Magnetization steps of spins 1 on a tube of 4 stacked pentagons

All 20 sites have spin s = 1. H = Σ J Sᵢ·Sⱼ over 35 bonds:
J = 1 on the path 1–2–…–5, the path 6–7–…–10, the path 11–12–…–15, the path 16–17–…–20, 1–5, 1–6, 2–7, 3–8, 4–9, 5–10, 6–10, 6–11, 7–12, 8–13, 9–14, 10–15, 11–15, 11–16, 12–17, 13–18, 14–19, 15–20, 16–20
Bound the lowest energy E(S) of each total spin. With M the total Sᶻ, which M are provably the ground state's in H − hM?

Bounds on E(S) are rounded outwards (lower ones down, upper ones up), and the largest ε is rounded up. Gaps come from the printed bounds.

The polarized state has E(20) = 35×1 = 35. A magnon Σ uᵢS⁻ᵢ lowers this by ε if εuᵢ = Σⱼ J sⱼ(uᵢ − uⱼ). Here Σⱼ J sⱼ is 3 on {1…5,16…20} and 4 on {6…15}, which leads to ε(ε − 2)(ε² − 4ε + 2)(ε² − 5ε + 5)²(ε² − 9ε + 19)²(ε⁴ − 18ε³ + 115ε² − 306ε + 279)² = 0. The largest ε is the top root of ε⁴ − 18ε³ + 115ε² − 306ε + 279, just under 7.0323 (2-fold). With each spin split into 2s spins 1/2, magnons are bosons whose hard cores and SᶻSᶻ repulsion (J > 0) only raise the energy, so E(20 − k) ≥ 35 − 7.0323k, and ε is the saturation field.

For S = 15, split H − 5M into solvable pieces and their symmetry images, whose minima add up to a lower bound. S(A) sums the spins on the sites A, and a ⊗ b → c gives the sizes of two spins and of their sum. M′ is a piece's own M:
  0.5 S₁·S₂ − M′ is least at 1 ⊗ 1 → 1: 0.5×(−1) − 1×1 = −1.5; likewise S₁·S₅, S₂·S₃, S₃·S₄, S₄·S₅, S₁₆·S₁₇, S₁₆·S₂₀, S₁₇·S₁₈, S₁₈·S₁₉ and S₁₉·S₂₀
  0.5 S(1,7)·S(2,6) − 1.5M′ is least at 2 ⊗ 2 → 2: 0.5×(−3) − 1.5×2 = −4.5 [10 images]
  0.5 S(6,12)·S(7,11) − M′ is least at 2 ⊗ 2 → 1: 0.5×(−5) − 1×1 = −3.5 [5 images]
Bonds in several pieces get their full J: 2×0.5 = 1 on 1–2, 1–6, 6–7, 6–11 (and bonds equivalent by symmetry). The pieces' fields total 2×1.5 + 2×1 = 5 on every site. The sum is −10×1.5 − 10×4.5 − 5×3.5 = −77.5, so at M = S, E(S) ≥ −77.5 + 5S.

A moment bound minimizes ⟨H⟩ requiring only ⟨O†O⟩ ≥ 0 for spin polynomials O of a given degree, and that S² acts as S(S+1) in the moments used. From degree 2 it also uses two facts about a sector's lowest state: ⟨[H, Sᵢ·Sⱼ×Sₖ]⟩ = 0, and ⟨[O, [H, O]]⟩ ≥ 0 for O = Σ c Sᵢ·Sⱼ. At S = 15 the sizes are 16 (<0.1 s) and 1015 (6 s) moments. Certified bounds on E(S), with the pieces retuned for each S:
S | multiplets | magnons ≥ | pieces ≥ | degree 1 ≥ | degree 2 ≥ | trial ≤
19 | 19 | 27.967 | 27.000 | −0.950 | 27.557 | 27.968
18 | 190 | 20.935 | 19.000 | −7.164 | 20.599 | 21.304
17 | 1310 | 13.903 | 11.500 | −13.031 | 14.093 | 15.038
16 | 6935 | 6.870 | 4.500 | −18.557 | 8.008 | 9.155
15 | 29,849 | −0.162 | −2.500 | −23.745 | 2.321 | 3.605
14 | 108,186 | −7.194 | −7.500 | −28.599 | −2.987 | −1.534
13 | 338,010 | −14.227 | −12.500 | −33.122 | −7.928 | −6.363
12 | 925,395 | −21.259 | −17.500 | −37.314 | −12.512 | −10.856
11 | 2,246,465 | −28.291 | −22.500 | −41.179 | −16.744 | −15.016
10 | 4,877,300 | −35.323 | −27.500 | −44.718 | −20.628 | −18.859
9 | 9,528,500 | −42.356 | −31.500 | −47.932 | −24.166 | −22.354
8 | 1.7×10⁷ | −49.388 | −35.500 | −50.822 | −27.358 | −25.532
7 | 2.7×10⁷ | −56.420 | −39.000 | −53.389 | −30.204 | −28.382
6 | 3.9×10⁷ | −63.453 | −42.000 | −55.634 | −32.701 | −30.908
5 | 5.1×10⁷ | −70.485 | −45.000 | −57.557 | −34.843 | −33.108
4 | 5.9×10⁷ | −77.517 | −45.000 | −59.159 | −36.625 | −34.981
3 | 6.1×10⁷ | −84.550 | −45.000 | −60.440 | −38.044 | −36.531
2 | 5.4×10⁷ | −91.582 | −45.000 | −61.401 | −39.096 | −37.758
1 | 3.7×10⁷ | −98.614 | −45.000 | −62.041 | −39.783 | −38.645
0 | 1.3×10⁷ | −105.646 | −45.000 | −62.361 | −40.117 | −39.161

Relative to the spectrum's width, about 35 + 39.161 = 74.161, the worst gaps to the trial energies are 90% for magnons (at S = 0), 16% for pieces (at S = 5), 39% for degree 1 (at S = 19) and 2.5% for degree 2 (at S = 8).

M = S is lowest wherever its trial energy − hS is below the lower bound − hS′ of every other spin S′. That proves no step below saturation.